Bounds on the magnetization curve of the mixed-spin (1/2, 1) Heisenberg antiferromagnet on a modulated simple cubic lattice, J = (3/4, 1/4, 1, 1)

Spins 1/2 (A sites) and 1 (B and C sites) sit on an infinite simple cubic lattice with a periodic pattern of couplings. Its 3D cell has four sites (A1, A2, B, C), and B(0,−1,−1) is B shifted by (0,−1,−1) cells. Each cell's twelve bonds form four symmetry classes:
class 1, J₁ = 3/4: A1–B, A1–B(0,−1,−1), A2–B, A2–B(−1,−1,0) (making sheets)
class 2, J₂ = 1/4: A1–C, A1–C(1,1,0), A2–C, A2–C(0,1,1) (making sheets)
class 3, J₃ = 1: A1–A2(1,0,0), A1–A2(0,0,−1) (making chains)
class 4, J₄ = 1: B–C(0,1,0), B–C(1,1,1) (making chains)
H = Σ J Sᵢ·Sⱼ − h Σ Sᶻᵢ counts each bond once, with ħ = 1. Bound the ground-state energy per site e at every h ≥ 0, and the field h* at which all spins become polarized.

Decimal bounds and ranges are rounded outwards (lower ends down, upper ends up). Gaps come from the rounded bounds.

Let c₁, c₂, c₃, c₄ be the mean of ⟨S·S⟩ over each class, and m that of ⟨Sᶻ⟩, which by site letter is m = (1/2)m(A) + (1/4)m(B) + (1/4)m(C). Then e = (3/4)c₁ + (1/4)c₂ + (1/2)c₃ + (1/2)c₄ − hm. A piece with total spin T has Tᶻ ≤ T, so any rising line under its levels, plotted against T, is an operator inequality in Tᶻ. Averaged over the piece's symmetry copies, it holds for these means in any state. S₁, S₂, … are a piece's spins as listed, and a sum of spins shares its letter with its quantum number.

The bond A1–B has levels −1, 1/2 at T = 1/2, 3/2, so c₁ ≥ max[−1, (3/2)m(A) + (3/2)m(B) − 7/4].
The bond A1–C likewise gives c₂ ≥ max[−1, (3/2)m(A) + (3/2)m(C) − 7/4].
The bond A1–A2(1,0,0) has levels −3/4, 1/4 at T = 0, 1, so c₃ ≥ max[−3/4, 2m(A) − 3/4].
The bond B–C(0,1,0) has levels −2, −1, 1 at T = 0, 1, 2, so c₄ ≥ max[−2, m(B) + m(C) − 2, 2m(B) + 2m(C) − 3].
(a) On the four-arm star {B, A1, A2, A1(0,1,1), C(0,1,0)}, K = S₂+S₃+S₄+S₅ and T = S₁+K give S₁·K = (1/2)T(T+1) − (1/2)K(K+1) − 1. Its lowest level for each T is −5/2, −7/2, −1, 5/2 at T = 1/2, 3/2, 5/2, 7/2, and Tᶻ averages to 3m(A) + m(B) + m(C). So
  3c₁ + c₄ ≥ max[−7/2, (15/2)m(A) + (5/2)m(B) + (5/2)m(C) − 29/4, (21/2)m(A) + (7/2)m(B) + (7/2)m(C) − 39/4].
(b) On the square {A1, B(1,0,0), A2(1,0,0), C(1,1,0)} (opposite corners first), K = S₁+S₂, L = S₃+S₄ and T = K+L give K·L = (1/2)T(T+1) − (1/2)L(L+1) − (1/2)K(K+1). Its lowest level for each T is −15/4, −11/4, −3/4, 9/4 at T = 0, 1, 2, 3, and Tᶻ averages to 2m(A) + m(B) + m(C). So
  c₁ + c₂ + c₃ + c₄ ≥ max[−15/4, 2m(A) + m(B) + m(C) − 15/4, 4m(A) + 2m(B) + 2m(C) − 19/4, 6m(A) + 3m(B) + 3m(C) − 27/4].
(c) On the four-arm star {A1, A2(1,0,0), A2(0,0,−1), B, B(0,−1,−1)}, K = S₂+S₃+S₄+S₅ and T = S₁+K give S₁·K = (1/2)T(T+1) − (1/2)K(K+1) − 3/8. Its lowest level for each T is −1, −3/2, −2, 3/2 at T = 1/2, 3/2, 5/2, 7/2, and Tᶻ averages to 3m(A) + 2m(B). So
  2c₁ + 2c₃ ≥ max[−2, (21/2)m(A) + 7m(B) − 43/4].
(d) On the two-arm star {B, C(0,1,0), C(1,1,1)}, K = S₂+S₃ and T = S₁+K give S₁·K = (1/2)T(T+1) − (1/2)K(K+1) − 1. Its lowest level for each T is −2, −3, −1, 2 at T = 0, 1, 2, 3, and Tᶻ averages to m(B) + 2m(C). So
  2c₄ ≥ max[−3, 2m(B) + 4m(C) − 5, 3m(B) + 6m(C) − 7].

Minimizing e under these, with c₁ ≤ 1/2, c₂ ≤ 1/2, c₃ ≤ 1/4, c₄ ≤ 1, |m(A)| ≤ 1/2, |m(B)| ≤ 1 and |m(C)| ≤ 1, gives a broken line:
h | optimal c₁, c₂, c₃, c₄ | optimal m(A), m(B), m(C) | e ≥
0 to 1 | −2/3, −1, −1/3, −3/2 | −1/8, 0, 1/2 | −5/3 − (1/16)h
1 to 3/2 | −2/3, −1/3, −1/3, −3/2 | 5/24, 0, 1/2 | −3/2 − (11/48)h
3/2 to 5/2 | −11/16, −5/16, −5/16, −23/16 | 7/32, 1/16, 1/2 | −47/32 − (1/4)h
5/2 to 25/7 | −3/4, 0, −1/4, −5/4 | 1/4, 5/12, 1/3 | −21/16 − (5/16)h
25/7 to 255/61 | −7/10, 1/8, −3/10, −41/40 | 9/40, 19/40, 1/2 | −37/32 − (57/160)h
255/61 to 106/25 | −19/28, 3/28, −9/28, −4/7 | 3/14, 1/2, 5/7 | −13/14 − (23/56)h
106/25 to 211/44 | −127/188, 19/188, −61/188, −23/47 | 10/47, 71/141, 106/141 | −167/188 − (79/188)h
211/44 to 125/24 | −301/436, −19/436, −135/436, −2/109 | 24/109, 53/109, 100/109 | −151/218 − (201/436)h
125/24 to 145/24 | −23/48, −1/48, −1/6, −1/12 | 7/24, 5/9, 31/36 | −47/96 − (1/2)h
145/24 to 85/13 | −11/31, 3/31, −9/124, 2/31 | 21/62, 55/93, 83/93 | −61/248 − (67/124)h
above 85/13 | 1/2, 1/2, 1/4, 1 | 1/2, 1, 1 | 9/8 − (3/4)h
As e is concave in h, and its slope is at least −3/4, only the corners need proof, each by a positive combination of the inequalities. For example:
  h = 0: e = (1/4)c₂ + (1/12)(3c₁ + c₄) + (1/2)(c₁ + c₃) + (5/12)c₄ ≥ −1/4 − 7/24 − 1/2 − 5/8 = −5/3
  h = 255/61: e = (13/244)(2c₁ − 3m(A) − 3m(B)) + (31/244)(c₃ − 2m(A)) + (11/244)(6c₁ + 2c₄ − 15m(A) − 5m(B) − 5m(C)) + (1/4)(c₁ + c₂ + c₃ + c₄ − 4m(A) − 2m(B) − 2m(C)) + (15/122)(c₁ + c₃) + (39/244)(c₄ − m(B) − 2m(C)) ≥ −91/488 − 93/976 − 319/488 − 19/16 − 15/122 − 195/488 = −1291/488
  h = 85/13: e = (7/52)(2c₁ − 3m(A) − 3m(B)) + (3/104)(2c₂ − 3m(A) − 3m(C)) + (4/13)(c₃ − 2m(A)) + (5/104)(6c₁ + 2c₄ − 21m(A) − 7m(B) − 7m(C)) + (5/26)(c₁ + c₂ + c₃ + c₄ − 6m(A) − 3m(B) − 3m(C)) + (11/104)(2c₄ − 3m(B) − 6m(C)) ≥ −49/104 − 21/208 − 3/13 − 15/16 − 135/104 − 77/104 = −393/104

Trial states give upper bounds. In the cone state the spins have azimuth 0° at A1, 0° at A2, 180° at B, 180° at C, advancing by 180°, 180° and 180° per cell along the axes, and one polar angle θ. So e ≤ −(9/8) sin²θ + (9/8) cos²θ − (3/4)h cos θ, which is least at cos θ = (1/6)h, up to 1.
State 1 has all spins up: c₁ = 1/2, c₂ = 1/2, c₃ = 1/4, c₄ = 1 and m = 3/4, so e ≤ 9/8 − (3/4)h.

The pieces are added one at a time below. Gaps are relative to 1.125, the size of the trial energy at h = 0. The last column is what the inequalities allow once e is at most the trial energy, before that is rounded.
h | e ≥ from bonds | with (a) | with (b) | with (c) | with (d) | e ≤ | gap | m over its saturated value
0 | −2.375 | −2.000 | −1.875 | −1.813 | −1.667 | −1.125 (cone) | 48% | ≤ 0.49
1 | −2.375 | −2.000 | −1.875 | −1.813 | −1.730 | −1.187 (cone) | 48% | ≤ 0.61
2 | −2.375 | −2.250 | −2.042 | −1.969 | −1.969 | −1.375 (cone) | 53% | ≤ 0.71
3 | −2.625 | −2.528 | −2.313 | −2.250 | −2.250 | −1.687 (cone) | 50% | ≤ 0.79
4 | −3.000 | −2.834 | −2.667 | −2.584 | −2.582 | −2.125 (cone) | 41% | 0.17 to 0.87
5 | −3.500 | −3.167 | −3.054 | −3.038 | −2.998 | −2.687 (cone) | 28% | 0.32 to 0.95
6 | −4.000 | −3.525 | −3.525 | −3.525 | −3.490 | −3.375 (state 1) | 10% | 0.53 to 1.00

Above h = 85/13 the lower bound equals the polarized state's energy, so h* ≤ 85/13. The cone is lower than that state up to h = 6. Small tilts εu, with u = −5, −5, 6, 4 on A1, A2, B, C and reversed with each step along the first, second or third axis, do better. As Σ(uᵢ − uⱼ)² is 484, 324, 200 and 200 by class, they change a cell's energy by ε²/2 times hΣSᵢuᵢ² − ΣJSᵢSⱼ(uᵢ − uⱼ)² = 77h − 472, which is negative for h < 472/77. So 6.129 ≤ h* ≤ 6.539.